Frustrated array of π junctions on the anisotropic triangular lattice: moment bootstrap

On the infinite anisotropic triangular lattice (parallel chains, joined by zigzag bonds), each site has a phase θ and an integer charge n = −i∂/∂θ. A site has 2 chain bonds and 4 zigzag bonds. With θ_ij = θ_i − θ_j,
H = ½ Σ n_i² + ½ Σ_chain cos θ_ij + ¼ Σ_zigzag cos θ_ij.
Bound the ground-state energy per site, e.

Bounds and proved ranges are rounded outwards (lower ends down, upper ends up). Gaps come from the rounded bounds.

A first lower bound is an uncertainty relation. Let C + iS = −½ Σ_chain exp i(θ − θ_j) − ¼ Σ_zigzag exp i(θ − θ_j) around a site, so that C² + S² ≤ 4. For A = n − i(0.4)S, A†A ≥ 0 reads n² ≥ 0.4C − 0.16S². A site's energy is at least ½n² − ½C ≥ 0.08C² − 0.3C − 0.32, so e ≥ −0.60125.

Trial states give the upper bounds −0.074 from a mean-field product with |⟨exp iθ⟩| = 0.68; −0.101 from a product of clusters of 4 sites.

The bootstrap works with the moments of a large periodic lattice's ground state, which stays a ground state when averaged over the space group, complex conjugation, the global phase and (θ, n) → (−θ, −n). Let 1 be a neighbour of site 0 across a chain bond and 2 be a neighbour across a zigzag bond, with a prime for another such neighbour, and average over the choices. Products are Weyl-ordered. Then
e = ½⟨n²⟩ + ½⟨cos(θ₀ − θ₁)⟩ + ½⟨cos(θ₀ − θ₂)⟩.
Minimizing this under constraints that the ground state obeys gives a lower bound. For any operators O, the matrix ⟨O†O′⟩ is positive (positivity), and ⟨[H, O]⟩ = 0 (stationarity). As no O can lower the energy, the matrix G(O, O′) = ½⟨O†[H, O′] + O′†[H, O]⟩ is positive too (stability). For example,
⟨[H, n₀ exp i(θ₀ − θ₁)]⟩ = 1/4 + ¼⟨cos(θ₁ − θ₁′)⟩ + ½⟨cos(θ₁ − θ₂)⟩ − ⟨n₀n₁ cos(θ₀ − θ₁)⟩ + ⟨n₀² cos(θ₀ − θ₁)⟩ − ¼⟨cos(2θ₀ − 2θ₁)⟩ − ¼⟨cos(2θ₀ − θ₁ − θ₁′)⟩ − ½⟨cos(2θ₀ − θ₁ − θ₂)⟩ = 0
⟨[H, n₀ exp i(θ₀ − θ₂)]⟩ = 1/8 + ½⟨cos(θ₁ − θ₂)⟩ + (3/8)⟨cos(θ₂ − θ₂′)⟩ − ⟨n₀n₂ cos(θ₀ − θ₂)⟩ + ⟨n₀² cos(θ₀ − θ₂)⟩ − (1/8)⟨cos(2θ₀ − 2θ₂)⟩ − ½⟨cos(2θ₀ − θ₁ − θ₂)⟩ − (3/8)⟨cos(2θ₀ − θ₂ − θ₂′)⟩ = 0
G(n, n) = −½⟨cos(θ₀ − θ₁)⟩ − ½⟨cos(θ₀ − θ₂)⟩
G(exp(iθ), exp(iθ)) = 1/2
G(n exp(iθ), n exp(iθ)) = 1/8 + (3/2)⟨n²⟩ − ½⟨cos(θ₀ − θ₁)⟩ − ½⟨cos(θ₀ − θ₂)⟩
G(exp(iθ), n exp(iθ)) = 1/4 + ⟨n²⟩

The first rung is positivity for the operators 1, n₀, and n_j and exp ±iθ_0j for the 6 neighbours j of site 0. Later rungs add stationarity and stability, which grow with the moments in use, and these groups of operators (not counting any that the first rung has):
phases (19 operators): exp iθ within two steps
two-step (54 operators): exp iθ_ik for two-step paths ijk that contain site 0
doubles (12 operators): exp 2iθ_ij on bonds at site 0
kicks (38 operators): exp iθ_i times 1, n_i, n_j or exp iθ_ij on the same bonds
currents (24 operators): n_i exp ±iθ_ij there
Each dual certificate is checked in interval arithmetic. Its residual is controlled by a priori bounds from ⟨n²⟩ ≤ 2.1, which holds because e is at most the energy of n = 0.

Each row keeps the earlier constraints. Where there was a choice, the first column shows the gap that each candidate would leave, and the best was taken. Gaps to −0.101 are relative to the best trial state's gain over the state n = 0, which is 0.101.
gap if added | added | moments | largest matrix | e ≥ | gap | seconds (other candidates excluded)
– | first rung | 21 | 20 | −0.273 | 170% | 0.02
phases 170%, two-step 127%, doubles 162%, kicks 110%, currents 110%, stationarity 170%, stability 170% | kicks | 72 | 38 | −0.212 | 110% | 0.04
phases 102%, two-step 104%, doubles 110%, currents 110%, stationarity 109%, stability 110% | phases | 106 | 50 | −0.204 | 102% | 0.06
two-step 100%, doubles 102%, currents 102%, stationarity 101%, stability 101% | two-step | 218 | 74 | −0.202 | 100% | 0.1
doubles 100%, currents 86%, stationarity 99%, stability 98% | currents | 242 | 98 | −0.188 | 86% | 0.2
doubles 83%, stationarity 83%, stability 83% | doubles | 299 | 110 | −0.185 | 83% | 0.3
stationarity 82%, stability 82% | stationarity | 299 | 110 | −0.184 | 82% | 0.4
– | stability | 975 | 110 | −0.182 | 80% | 4
The last rung has 94 stationarity equations. Its gap is 94% without currents, 90% without two-step, 82% without stationarity, 82% without stability, 81% without doubles and still 80% without kicks or without phases.

Some optimal moments of the first and last rungs follow. They are uncertified, and quantities at an optimum use their unrounded values. Extremizing a moment on the last rung, with the energy held below the best trial state's, proves a range for it. A dash marks a first-rung moment that isn't in e.
moment | first rung | last rung | proved range
⟨n²⟩ | 0.20 | 0.27 | 0.09 to 0.53
⟨cos(θ₀ − θ₁)⟩ | −0.50 | −0.48 | −0.65 to −0.09
⟨cos(θ₀ − θ₂)⟩ | −0.24 | −0.15 | −0.35 to 0.06
⟨n₀n₁⟩ | – | −0.09 | −0.26 to 0.12
⟨cos(2θ₀ − 2θ₁)⟩ | – | 0.07 | −0.15 to 0.22
At the last optimum, G(exp(iθ), n exp(iθ))² ≤ G(exp(iθ), exp(iθ)) G(n exp(iθ), n exp(iθ)) reads 0.521² ≤ 0.500 × 0.849. In all, −0.182 ≤ e ≤ −0.101. Fitted to the last rung's moments, the operator A ≈ n₀ + 0.44i Σ_chain sin θ_0j + 0.18i Σ_zigzag sin θ_0j + 0.047i Σ_chain sin 2θ_0j + 0.025i Σ_zigzag sin 2θ_0j has ⟨A†A⟩ = 0.0037 before rounding, against 0.27 for its first term alone, so its square is a nearly tight constraint.

With kicks, phases, two-step, currents and doubles added, at other Josephson couplings:
factor | e ≥ | trial state's e | ⟨n²⟩
1/4 | −0.0125 | −0.0058 | 0.001 to 0.079
1/2 | −0.052 | −0.023 | 0.007 to 0.28
2 | −0.54 | −0.39 | 0.13 to 1.09
4 | −1.38 | −1.11 | 0.25 to 1.78